Casimir inequalities for a spin-(1, ½, ½, 3/2) Heisenberg strip with four sites and one hexagon per cell

Each cell n ∈ ℤ has spins aₙ, bₙ, cₙ and dₙ of lengths 1, ½, ½ and 3/2 (ħ = 1), and

H = Σₙ [aₙ·bₙ + cₙ·aₙ₊₁ + aₙ·aₙ₊₁ + bₙ·dₙ + dₙ·cₙ₊₁].

Bound the ground-state energy per cell, e, in exact rationals by adding angular momenta.

Bounds and percentage ranges are rounded outwards (lower ends down, upper ends up), but a fraction's decimal after ≈ is rounded to the nearest. The gap and percentages come from the printed bounds.

Averaged over n, let x = ⟨aₙ·bₙ + cₙ·aₙ₊₁⟩/2, y = ⟨aₙ·aₙ₊₁⟩ and z = ⟨bₙ·dₙ + dₙ·cₙ₊₁⟩/2, so that e = 2x + y + 2z. A block here is two groups of spins, with one coupling inside each and one between them. The pairs in a group of total length A add up to [A(A + 1) − Σs(s + 1)]/2, and groups of lengths A ≥ B have a scalar product in [−B(A + 1), AB]. A block's lowest level, averaged over its images under the lattice's symmetries, is a linear inequality on the means, and a linear program combines these.

Single bonds give x ≥ −1, y ≥ −2 and z ≥ −5/4, so e ≥ −2 − 2 − 5/2 = −13/2 = −6.5.

Blocks of three spins:
- b₁·(a₁ + d₁) ≥ −½×(5/2 + 1), so x + z ≥ −7/4 (the last optimum had −9/4).
- a₂·(a₁ + a₃) ≥ −1×(2 + 1), so y ≥ −3/2 (was −2).
Then e = 2(x + z) + y ≥ −7/2 − 3/2 = −5. An optimal point is x = −1, y = −3/2, z = −3/4. Such blocks of four, five or six gain nothing in x, y and z alone.

All two-group blocks of up to six among nine consecutive spins (ordered a₁, b₁, c₁, d₁, a₂, …), with 21 unknowns, stay at −5.

From above, take products of blocks in which two groups at full length are coupled to their least total spin. The projection theorem gives the moments, and a bond between blocks has their product. Periods of 1 and 2 cells were searched.
- Single spins, repeated every two cells: point a₁, c₁, d₁, b₂ up and b₁, a₂, c₂, d₂ down. Then x = −1/2, y = −1 and z = −3/4, so e ≤ −7/2 = −3.5.
- Pairs, repeated every two cells: couple d₁ with b₁ to total spin 1, pointing up, so that ⟨b₁·d₁⟩ = −5/4, ⟨dᶻ₁⟩ = 5/4 and ⟨bᶻ₁⟩ = −1/4; likewise d₂ with b₂, pointing down; point a₁, c₁ up and a₂, c₂ down. Then x = (−2×1/4 − 2×1/2)/4 = −3/8, y = −1 and z = (−2×5/4 − 2×5/8)/4 = −15/16, so e ≤ −29/8 = −3.625.
- Up to five spins, repeated every two cells: couple d₁ with b₁ + c₂ (spin 1) to total spin ½, pointing up, so that, for example, ⟨b₁·d₁⟩ = −5/4, ⟨dᶻ₁⟩ = 5/6 and ⟨bᶻ₁⟩ = −1/6; likewise d₂ with b₂ + c₃, pointing down; point a₁ up and a₂ down. Then x = −1/6, y = −1 and z = −5/4, so e ≤ −23/6 ≈ −3.8333.

Numerically, locally translation-invariant density matrices on 9 spins certify e ≥ −4.985 (3 s for the best cluster tried), and a matrix-product state of bond dimension 32 certifies e ≤ −4.556 (2 s). The gap between the rational bounds −5 and −23/6 is 1.167, about 26% of |e| ≈ 4.556. By the numerical bounds, the rational lower bound's own error is 1 to 39% of that gap.

The matrix-product state has x = −0.525, y = −1.242 and z = −1.132 (uncertified). Its excess over −5, which includes its own error, is the sum of each inequality's slack times its multiplier:

inequality | slack | multiplier | product
x + z ≥ −7/4 | 0.093 | 2 | 0.186
y ≥ −3/2 | 0.258 | 1 | 0.258

These products, from the rounded means, add up to 0.444.

With coupling J on the z bonds, e = 2x + y + 2Jz. Other blocks then matter too:
- a₂·(a₁ + c₁ + b₂ + a₃) ≥ −1×(3 + 1), so x + y ≥ −2.
- a₂·(a₁ + c₁ + b₂) ≥ −1×(2 + 1), so 2x + y ≥ −3.

J | optimal x, y, z | e ≥
0 to 1/2 | −1, −1, −3/4 | −3 − (3/2)J
1/2 to 4 | −1/2, −3/2, −5/4 | −5/2 − (5/2)J